A moment bootstrap for the extended Hubbard model on the diamond lattice at n = 1/3

Spin-½ electrons move on an infinite three-dimensional lattice with sites A and B in each cell. Each cell's bonds, with the far end's cell offset in brackets, are A–B, B–A(1,0,0), B–A(0,1,0), B–A(0,0,1). Each site has four bonds.

  H = Σ_bonds [−t T_ij + V n_i n_j] + Σ_sites U d_i,

with T_ij = Σ_σ (c†_iσ c_jσ + h.c.), n_i = n_i↑ + n_i↓ and d_i = n_i↑ n_i↓. Here t = 1, V = 1.5 and U = 4. There are n = 1/3 electrons per site, or 2/3 per cell, and e is the ground-state energy per site. Which families of operators raise the lower bound on e most?

Bounds on e are rounded outwards (lower ones down, upper ones up). Gaps and percentages come from the rounded bounds.

For any operators O_a, the matrix ⟨O_a† O_b⟩ is positive semidefinite. The expectation values (moments) of a ground state averaged over the symmetries of H obey this. So the least energy of all symmetric moments that do, and that have the given density, is a lower bound, which a sum of squares certifies. Sites are named by position, so B100 is site B of cell (1,0,0). The equation of motion
  [c↑(A111), H] = −[c↑(B011) + c↑(B101) + c↑(B110) + c↑(B111)] + 4 n↓(A111) c↑(A111) + 1.5 [n(B011) + n(B101) + n(B110) + n(B111)] c↑(A111)
suggests which O to try.

Positive density matrices on single bonds, kept throughout, give e ≥ −1.3334. At that optimum the amplitudes g = ⟨c†_i↑ c_j↑⟩ around a site have Σg² = 4 × 0.1667² ≈ 0.111, within Pauli's limit ⟨n↑⟩(1 − ⟨n↑⟩) = 0.167 × 0.833 ≈ 0.139. Operators are taken from windows: those of radius 0 to 2, counted in bonds, around the sites A000 B000 A001 A010 hold 4, 14 and 38 sites. Taking as O every c_i and c†_i in the largest window gives −1.0024. That optimum has Σg² = 4 × 0.125² ≈ 0.063. The site is empty, spin up, spin down or doubly occupied with probabilities 0.667, 0.1665, 0.1665 and 0, for which Cauchy–Schwarz allows 0.1665(√0.667 + √0)² ≈ 0.111. Adding b_iσ = (2n_i,−σ − 1)c_iσ gives −0.9612. With windows of radius 0, 1 and 2 this bound is −1.3334, −1.0008 and −0.9612.

Upper bounds come from trial states. Uncorrelated sites, filled at random so as to minimize just the on-site terms, have energy 1/3. A Hartree–Fock state with no appreciable local spins and about equal densities on all sites gives e ≤ −0.5682. Separate rods holding 3/4 of the bonds, in matrix-product states of bond dimension 50, give e ≤ −0.5130. A gap is the distance from a lower bound to −0.5682, relative to the energy 1/3 + 0.5682 ≈ 0.9015 gained over the uncorrelated sites.

Each round now tries every remaining family and keeps the best. One-site operators fill the window of radius 2, and the others that of radius 1, which has 13 bonds. Here a pair i, j is a bond; a triple i, j, k is any three connected sites; l is two bonds from i; ñ_i = n_i − 1; S is the spin. Adjoints and all spin components are included. The 4-site ρ is the density matrix of the sites A000 B000 A001 A010. A ground state also has ⟨[H, O]⟩ = 0, which is tried for number-conserving O of low degree whose equation needs no new moments. Trials above a size limit were skipped. Each entry is the rise of the rounded lower bound, in percent of the distance 0.3930 from −0.9612 to the upper bound, and 0 stands for anything under 0.05.
family | new moments at first | round 1 | round 2 | round 3
{n_i, n_i², S_i, c†_i c_j} | 132 | 5.9 | 6.8 | 0.6
{c_i c_i, c_i c_j} | 43 | 0 | 0.1 | 0.7
ñ_i c_j | 78 | 23.3 | kept | kept
S_i c_j | 96 | 20.1 | 16.0 | not tried
c†_i c_j c_j | 78 | 0 | 1.5 | not tried
S_i S_j | 20 | 0 | 0 | 0
c†_i c_j c_k | 824 | 5.6 | 19.6 | kept
c_i c_j c_k | 107 | 0 | 0 | 0.9
S_i c_l | 299 | 3.7 | 4.1 | not tried
S_i S_l | 86 | 0 | 0 | 0
4-site ρ | 195 | 3.6 | 5.9 | 2.3
⟨[H, O]⟩ = 0 | 0 | no equations | 0 | 0
Once ñ_i c_j is in, the gain from c†_i c_j c_k grows from 5.6% to 19.6%. Most of what {n_i, n_i², S_i, c†_i c_j} offered in round 2 is also supplied by c†_i c_j c_k.

In the ladder each row adds to those above it. The last columns are some uncertified means at one optimum. Sums and limits use their unrounded values.
added | moments | largest matrix | seconds for this solve alone | lower bound | gap | d_i | T_ij | n_i n_j | S_i·S_j | Σg² | its Cauchy–Schwarz limit
bonds only | 10 | 4 | <0.1 | −1.3334 | 85% | 0.000 | 0.667 | 0.000 | 0.000 | 0.111 | 0.111
c_i | 25 | 38 | <0.1 | −1.0024 | 48% | 0.000 | 0.501 | 0.000 | 0.000 | 0.063 | 0.111
b_i | 58 | 76 | 0.2 | −0.9612 | 44% | 0.0001 | 0.481 | 0.0003 | −0.0002 | 0.058 | 0.114
ñ_i c_j | 136 | 102 | 0.5 | −0.8695 | 33% | 0.002 | 0.458 | 0.013 | −0.007 | 0.052 | 0.123
c†_i c_j c_k | 1108 | 246 | 24 | −0.7923 | 25% | 0.005 | 0.460 | 0.036 | −0.020 | 0.053 | 0.128
4-site ρ | 1265 | 246 | 30 | −0.7833 | 24% | 0.006 | 0.456 | 0.036 | −0.014 | 0.052 | 0.129

From the bound −0.7833 after round 3, leaving out c_i costs 0.0837; c†_i c_j c_k costs 0.0629; b_i costs 0.0521; ñ_i c_j costs 0.0494; 4-site ρ costs 0.0090.

The gap 0.2151 of the best bound splits among the terms of H by the difference of their uncertified means:
term | coefficient per site | mean in the bound | in the best trial state | part of the gap
d_i | 4 | 0.0057 | 0.0278 | 0.088
T_ij | −2 | 0.4563 | 0.4657 | −0.019
n_i n_j | 3 | 0.0355 | 0.0840 | 0.146

Result: −0.7833 ≤ e ≤ −0.5682, a gap of 24%.